A two-dimensional donor near a hard hyperbolic hollow

Let r₁ and r₂ be the distances from z = −1 and z = 1 on the axis. An electron is kept to r₁ − r₂ > 1, with ψ = 0 on the boundary and H = −½∇² − 1/r₂, in effective atomic units. Enclose E, the lowest level that is odd in y, in the continuum (y, z) plane.

Bounds are rounded outwards (lower ones down, upper ones up), as are the least and greatest ratios before they are added. Gaps come from the printed numbers.

Removing the wall gives E ≥ −2/9.

With ξ, η = (r₁ ± r₂)/2 and ψ = y f(ξ)g(η), 2r₁r₂(H − ε)ψ/ψ = α(ξ) + β(η), where
  αf = (1 − ξ²)f″ − 3ξf′ − (2εξ² + 2ξ)f,
  βg = (η² − 1)g″ + 3ηg′ + (2εη² − 2η)g.
For positive f and g that vanish at the wall, min α + min β ≥ 0 proves E ≥ ε, and max α + max β ≤ 0 proves E ≤ ε, since (H − ε)ψ/ψ then has one sign (Barta). Write ε = −p²/2. Put t = (ξ − 1)/(ξ + 1) in f and η = 1 − ½t in g, with derivatives in t from now on. The form f = e^(−pξ)(ξ + 1)^σ u(t), with σ = 1/p − 1.5, keeps α bounded. When a quotient's numerator and denominator are expanded in t^j(1 − t)^(n − j), it is a weighted mean of the ratios of their coefficients.

At p = 0.316:
  12482αu = −(12482t − 24964t² + 12482t³)u″ − (18723 + 812.752t − 35313t²)u′ − (43050.161408 + 44973t)u,
  u = 4 + 7t + t²,
  α = (−303261.645632 − 549342.393856t − 62367.665408t² + 689t³)/[12482(4 + 7t + t²)],
  with ratios −303261.645632/49928 ≈ −6.074, −1459127.330752/237158 ≈ −6.153, −2070837.390016/337014 ≈ −6.145, −914282.704896/149784 ≈ −6.104.
  βg = −(4t − t²)g″ − (6 − 3t)g′ − (2.099856 − 1.099856t + 0.024964t²)g, and a finite β needs g″(1) = −g′(1),
  g = (1 − t)(37 − 14t + t²) = 37 − 51t + 15t² − t³,
  β = (228.305328 − 76.907344t − 3.421508t² + 1.449352t³ − 0.024964t⁴)/(37 − 14t + t²),
  with ratios 228.305328/37 ≈ 6.170, 836.313968/134 ≈ 6.241, 1135.688428/181 ≈ 6.275, 677.105616/108 ≈ 6.269, 149.400864/24 ≈ 6.225.
Since −6.16 + 6.17 > 0, E ≥ −0.04993.

At p = 0.312:
  1521αu = −(1521t − 3042t² + 1521t³)u″ − (2281.5 + 246.792t − 4426.5t²)u′ − (5360.533776 + 5719t)u,
  u = 3 + 6t + t²,
  α = (−29770.601328 − 58405.954656t − 7525.117776t² + 92t³)/[1521(3 + 6t + t²)],
  with ratios −29770.601328/4563 ≈ −6.524, −147717.75864/22815 ≈ −6.475, −213648.831072/33462 ≈ −6.385, −95609.67376/15210 ≈ −6.286.
  βg = −(4t − t²)g″ − (6 − 3t)g′ − (2.097344 − 1.097344t + 0.024336t²)g,
  g = (1 − t)(28 − 11t + t²) = 28 − 39t + 12t² − t³,
  β = (175.274368 − 69.203584t + 0.150464t² + 1.36504t³ − 0.024336t⁴)/(28 − 11t + t²),
  with ratios 175.274368/28 ≈ 6.260, 631.893888/101 ≈ 6.256, 844.18592/136 ≈ 6.207, 495.152688/81 ≈ 6.113, 107.561952/18 ≈ 5.976.
Since −6.28 + 6.26 < 0, E ≤ −0.04867.

Polynomials fitted to flatten α and β do better, and are checked exactly. Numerical solutions guide the fits and each ε. The ranges are taken at ε ≈ E, and gaps are relative to the free level's binding 2/9.
degree | range of α | range of β | lower | upper | relative gap | seconds
2 | 6.6e-4 | 1.1 | −0.0517 | −0.0449 | 0.031 | 0.09
3 | 1.3e-5 | 0.065 | −0.04959 | −0.04919 | 0.0018 | 0.09
4 | 5.9e-7 | 0.0012 | −0.0493321 | −0.0493246 | 3.4e-5 | 0.1
6 | 8.4e-9 | 1.3e-5 | −0.049328389 | −0.049328310 | 3.6e-7 | 0.1
α and β approach the separation constants −6.225 and 6.225 (uncertified).

Scaling the wall and both foci together:
nucleus's z | lower | upper
0.7 | −0.04629 | −0.04628
0.9 | −0.04826 | −0.04825
1 | −0.04933 | −0.04932
1.4 | −0.05441 | −0.05440